3 to 14 fermions held together by an exponential well in one dimension

N identical fermions move in the one-dimensional continuum at zero total momentum, with H = Σpᵢ²/2m + Σv(rᵢⱼ) over all pairs and v(r) = −12 exp(−r). Units are ħ = m = 1. They have two spin states. Bound the bottom E of the spectrum when these hold 2 + 1, 4 + 3, 4 + 4 or 7 + 7 particles.

Bounds are rounded outwards (lower ones down, upper ones up), with each boson energy in the summary rounded up. Gaps come from the printed numbers.

Pairs. At zero total momentum H is the sum over pairs of ap² + v with a = 2/N (Hall–Post), so an even pair is above that operator's lowest even level, and an odd pair above its lowest odd one (0 if there is none). Even pairs outnumber odd ones by at most Σ(column − row) over the Young diagram whose columns are the spin populations.
Stars. H is also half the sum, over each choice of a central particle, of the others moving independently around it in ap² + v with a = 1/(N − 1) (Lévy-Leblond). They must fill its levels by Pauli's rule. Let Fₙ be the sum of the lowest n, and F′ₙ the same for particles that must vanish at the centre, which see each odd level twice. A spin state with n particles then contributes [(N − n)Fₙ + nF′ₙ₋₁]/2.
Upper bounds come from determinants of oscillator orbitals, the lowest being exp(−r²/2s). With Q quanta, their internal kinetic energy is (Q + (1/2)(N − 1))/2s, and their potential energy is a sum of Talmi integrals Iₖ, the means of v in the densities r²ᵏ exp(−r²/2s). As v is concave in r², any tangent α + λr² lies above it, and that solvable problem bounds E from the same side (envelope theory).

N = 2 + 1. At a = 2/3 the even and odd levels are at least −7.967 and −3.771. The diagram gives 0, so on average at least 1.5 of the 3 pairs are odd, and E ≥ 1.5 × (−7.967) + 1.5 × (−3.771) ≥ −17.61. At a = 1/2 the lowest states are at or above −8.285, −4.323 and −2.436, so E ≥ 0.5 F₂ + F′₁ + F₁ = 0.5 × (−12.608) + 1 × (−4.323) + 1 × (−8.285) ≥ −18.92. The determinant has Q = 1 and ⟨H⟩ = 1/s + (3/2)I₀ + (3/2)I₁. At s = 0.207, I₀, I₁, … ≈ −8.639, −6.071, so ⟨H⟩ ≈ 4.831 − 22.065 and E ≤ −17.23. The tangent at r = 0.584 has α ≈ −8.646 and λ ≈ 5.729, so E ≤ 3α + 2√(6λ) ≤ −14.21.

N = 4 + 3. At a = 2/7 the even and odd levels are at least −8.846 and −5.347. The diagram gives −6, so on average at least 13.5 of the 21 pairs are odd, and E ≥ 7.5 × (−8.846) + 13.5 × (−5.347) ≥ −138.6. At a = 1/6 the lowest states are at or above −9.316, −6.249, −4.553, −3.208 and −2.253, so E ≥ 1.5 F₄ + 2 F′₃ + 2 F₃ + 1.5 F′₂ = 1.5 × (−23.326) + 2 × (−15.706) + 2 × (−20.118) + 1.5 × (−12.498) ≥ −125.4. The determinant has Q = 9 and ⟨H⟩ = 6/s + (777/128)I₀ + (1685/128)I₁ − (747/64)I₂ + (1245/64)I₃ − (1715/128)I₄ + (945/128)I₅. At s = 0.166, I₀, I₁, … ≈ −8.914, −6.493, −5.238, −4.408, −3.801, −3.332, so ⟨H⟩ ≈ 36.14 − 137.87 and E ≤ −101.7. The tangent at r = 0.735 has α ≈ −7.869 and λ ≈ 3.914, so E ≤ 21α + 12√(14λ) ≤ −76.4.

N = 4 + 4. At a = 1/4 the even and odd levels are at least −8.969 and −5.578. The diagram gives −8, so at least 18 of the 28 pairs are odd, and E ≥ 10 × (−8.969) + 18 × (−5.578) ≥ −190.1. At a = 1/7 the lowest states are at or above −9.439, −6.491, −4.837, −3.510 and −2.551, so E ≥ 4 F₄ + 4 F′₃ = 4 × (−24.277) + 4 × (−16.492) ≥ −163.1. The determinant has Q = 12 and ⟨H⟩ = 7.75/s + ⟨V⟩. At s = 0.16, ⟨H⟩ ≈ 48.44 − 181.09 and E ≤ −132.6. The tangent at r = 0.758 has α ≈ −7.754 and λ ≈ 3.709, so E ≤ 28α + 15.5√(16λ) ≤ −97.7.

N = 7 + 7. At a = 1/7 the even and odd levels are at least −9.439 and −6.491. The diagram gives −35, so at least 63 of the 91 pairs are odd, and E ≥ 28 × (−9.439) + 63 × (−6.491) ≥ −673.3. At a = 1/13 the lowest states are at or above −9.882, −7.384, −5.915, −4.692, −3.760, −2.957, −2.318 and −1.767, so E ≥ 7 F₇ + 7 F′₆ = 7 × (−36.908) + 7 × (−30.066) ≥ −468.9. The determinant has Q = 42 and ⟨H⟩ = 24.25/s + ⟨V⟩. At s = 0.152, ⟨H⟩ ≈ 159.5 − 520.7 and E ≤ −361.2. The tangent at r = 0.949 has α ≈ −6.850 and λ ≈ 2.448, so E ≤ 91α + 48.5√(28λ) ≤ −221.8.

Summary. The first bound puts every pair in the even level. The gap is between the best lower bound and the upper one, relative to the size of the lower bound.
N | no Pauli rule | parity | stars | upper bound | gap
2 + 1 | −23.91 | −17.61 | −18.92 | −17.23 | 2.2% (parity)
4 + 3 | −185.8 | −138.6 | −125.4 | −101.7 | 19% (stars)
4 + 4 | −251.2 | −190.1 | −163.1 | −132.6 | 19% (stars)
7 + 7 | −859.0 | −673.3 | −468.9 | −361.2 | 23% (stars)
Subtracting the energy of a Gaussian state of as many bosons proves that antisymmetry costs at least −17.61 + 23.77 = 6.16 for N = 3, −125.4 + 185.1 = 59.7 for N = 7, −163.1 + 250.3 = 87.2 for N = 8 and −468.9 + 857.0 = 388.1 for N = 14.